Three spins coupled to two boson modes

X and Z are Pauli matrices, a string is a product of them, and a₁ and a₂ annihilate bosons. Enclose the lowest eigenvalue E₀ of
  (a) H = −X₁ − 2X₂ − 3X₃ + a₁†a₁ + (a₁ + a₁†)(2Z₁ + Z₂) + 2a₂†a₂ + (a₂ + a₂†)(Z₂ + Z₃)
  (b) H = −2X₁ − 4X₂ − X₃ + a₁†a₁ + (a₁ + a₁†)(Z₁ + Z₂) + a₂†a₂ + (a₂ + a₂†)(−Z₂ + 2Z₃)
  (c) H = −2X₁ − 2X₂ − 4X₃ + a₁†a₁ + (a₁ + a₁†)(2Z₁ + Z₂) + a₂†a₂ + (a₂ + a₂†)(Z₂ + Z₃)
  (d) H = −4X₁ − X₂ − 4X₃ + a₁†a₁ + (a₁ + a₁†)(Z₁ + Z₂) + 4a₂†a₂ + (a₂ + a₂†)(2Z₂ + Z₃)

Bounds are rounded outwards (lower ones down, upper ones up). Percentages come from the rounded numbers as printed.

(a) A mode of frequency ω that couples to a spin operator Q has ωa†a + (a + a†)Q = ω(a + Q/ω)†(a + Q/ω) − Q²/ω. The first term is nonnegative, and is dropped. Here Q²/ω is
  (2Z₁ + Z₂)²/1 = 5 + 4Z₁Z₂, for a₁
  (Z₂ + Z₃)²/2 = 1 + Z₂Z₃, for a₂
so H ≥ −6 + K, with K = −X₁ − 2X₂ − 3X₃ − 4Z₁Z₂ − Z₂Z₃. On any set of mutually anticommuting strings P, Σ⟨P⟩² ≤ 1, because the operator Σ⟨P⟩P has the mean Σ⟨P⟩² and squares to that same number. These inequalities can be added with weights. The weighted sets
  1 × {X₁, Z₁Z₂}
  2 × {X₂, Z₁Z₂}
  2 × {X₃, Z₂Z₃}
add up to ⟨X₁⟩² + 2⟨X₂⟩² + 2⟨X₃⟩² + 3⟨Z₁Z₂⟩² + 2⟨Z₂Z₃⟩² ≤ 5. By Cauchy–Schwarz, with each squared coupling divided by its coefficient in that sum,
  ⟨K⟩² ≤ 5·(1 + 4/2 + 9/2 + 16/3 + 1/2) = 200/3,
so E₀ ≥ −6 − 10√6/3 ≥ −14.1650.

For an upper bound, give the spins (⟨Z⟩, ⟨X⟩) = (−1, 0), (−0.96, 0.28), (−0.28, 0.96), so that ⟨Q⟩ is −2.96 for a₁ and −1.24 for a₂. A coherent state with a = −⟨Q⟩/ω adds −⟨Q⟩²/ω, and ⟨H⟩ = −2·0.28 − 3·0.96 − 8.7616 − 0.5·1.5376 = −12.9704.

Hence −14.1650 ≤ E₀ ≤ −12.9704, a gap of 9.2% of the trial energy's depth below the mean over all spin states with no bosons (at 0).

(b) Here Q²/ω is
  (Z₁ + Z₂)²/1 = 2 + 2Z₁Z₂, for a₁
  (−Z₂ + 2Z₃)²/1 = 5 − 4Z₂Z₃, for a₂
so H ≥ −7 + K, with K = −2X₁ − 4X₂ − X₃ − 2Z₁Z₂ + 4Z₂Z₃. The weighted sets
  4 × {X₁, Z₁Z₂}
  1 × {X₂, Z₁Z₂}
  7 × {X₂, Z₂Z₃}
  2 × {X₃, Z₂Z₃}
add up to 4⟨X₁⟩² + 8⟨X₂⟩² + 2⟨X₃⟩² + 5⟨Z₁Z₂⟩² + 9⟨Z₂Z₃⟩² ≤ 14. By Cauchy–Schwarz,
  ⟨K⟩² ≤ 14·(4/4 + 16/8 + 1/2 + 4/5 + 16/9) = 3829/45,
so E₀ ≥ −16.2244.

For an upper bound, give the spins (⟨Z⟩, ⟨X⟩) = (−0.8, 0.6), (−0.96, 0.28), (1, 0), so that ⟨Q⟩ is −1.76 for a₁ and 2.96 for a₂. Then ⟨H⟩ = −2·0.6 − 4·0.28 − 3.0976 − 8.7616 = −14.1792.

Hence −16.2244 ≤ E₀ ≤ −14.1792, a gap of 14% of the trial energy's depth below the mean over all spin states with no bosons (at 0).

(c) Here Q²/ω is
  (2Z₁ + Z₂)²/1 = 5 + 4Z₁Z₂, for a₁
  (Z₂ + Z₃)²/1 = 2 + 2Z₂Z₃, for a₂
so H ≥ −7 + K, with K = −2X₁ − 2X₂ − 4X₃ − 4Z₁Z₂ − 2Z₂Z₃. The weighted sets
  2 × {X₁, Z₁Z₂}
  2 × {X₂, Z₁Z₂}
  3 × {X₃, Z₂Z₃}
add up to 2⟨X₁⟩² + 2⟨X₂⟩² + 3⟨X₃⟩² + 4⟨Z₁Z₂⟩² + 3⟨Z₂Z₃⟩² ≤ 7. By Cauchy–Schwarz,
  ⟨K⟩² ≤ 7·(4/2 + 4/2 + 16/3 + 16/4 + 4/3) = 308/3,
so E₀ ≥ −17.1325.

For an upper bound, give the spins (⟨Z⟩, ⟨X⟩) = (0.96, 0.28), (0.96, 0.28), (0.6, 0.8), so that ⟨Q⟩ is 2.88 for a₁ and 1.56 for a₂. Then ⟨H⟩ = −2·0.28 − 2·0.28 − 4·0.8 − 8.2944 − 2.4336 = −15.048.

Hence −17.1325 ≤ E₀ ≤ −15.048, a gap of 14% of the trial energy's depth below the mean over all spin states with no bosons (at 0).

(d) Here Q²/ω is
  (Z₁ + Z₂)²/1 = 2 + 2Z₁Z₂, for a₁
  (2Z₂ + Z₃)²/4 = 5/4 + Z₂Z₃, for a₂
so H ≥ −13/4 + K, with K = −4X₁ − X₂ − 4X₃ − 2Z₁Z₂ − Z₂Z₃. The weighted sets
  4 × {X₁, Z₁Z₂}
  1 × {X₂, Z₁Z₂}
  4 × {X₃, Z₂Z₃}
add up to 4⟨X₁⟩² + ⟨X₂⟩² + 4⟨X₃⟩² + 5⟨Z₁Z₂⟩² + 4⟨Z₂Z₃⟩² ≤ 9. By Cauchy–Schwarz,
  ⟨K⟩² ≤ 9·(16/4 + 1 + 16/4 + 4/5 + 1/4) = 1809/20,
so E₀ ≥ −12.7606.

For an upper bound, give the spins (⟨Z⟩, ⟨X⟩) = (0.6, 0.8), (0.96, 0.28), (0.28, 0.96), so that ⟨Q⟩ is 1.56 for a₁ and 2.2 for a₂. Then ⟨H⟩ = −4·0.8 − 0.28 − 4·0.96 − 2.4336 − 0.25·4.84 = −10.9636.

Hence −12.7606 ≤ E₀ ≤ −10.9636, a gap of 16% of the trial energy's depth below the mean over all spin states with no bosons (at 0).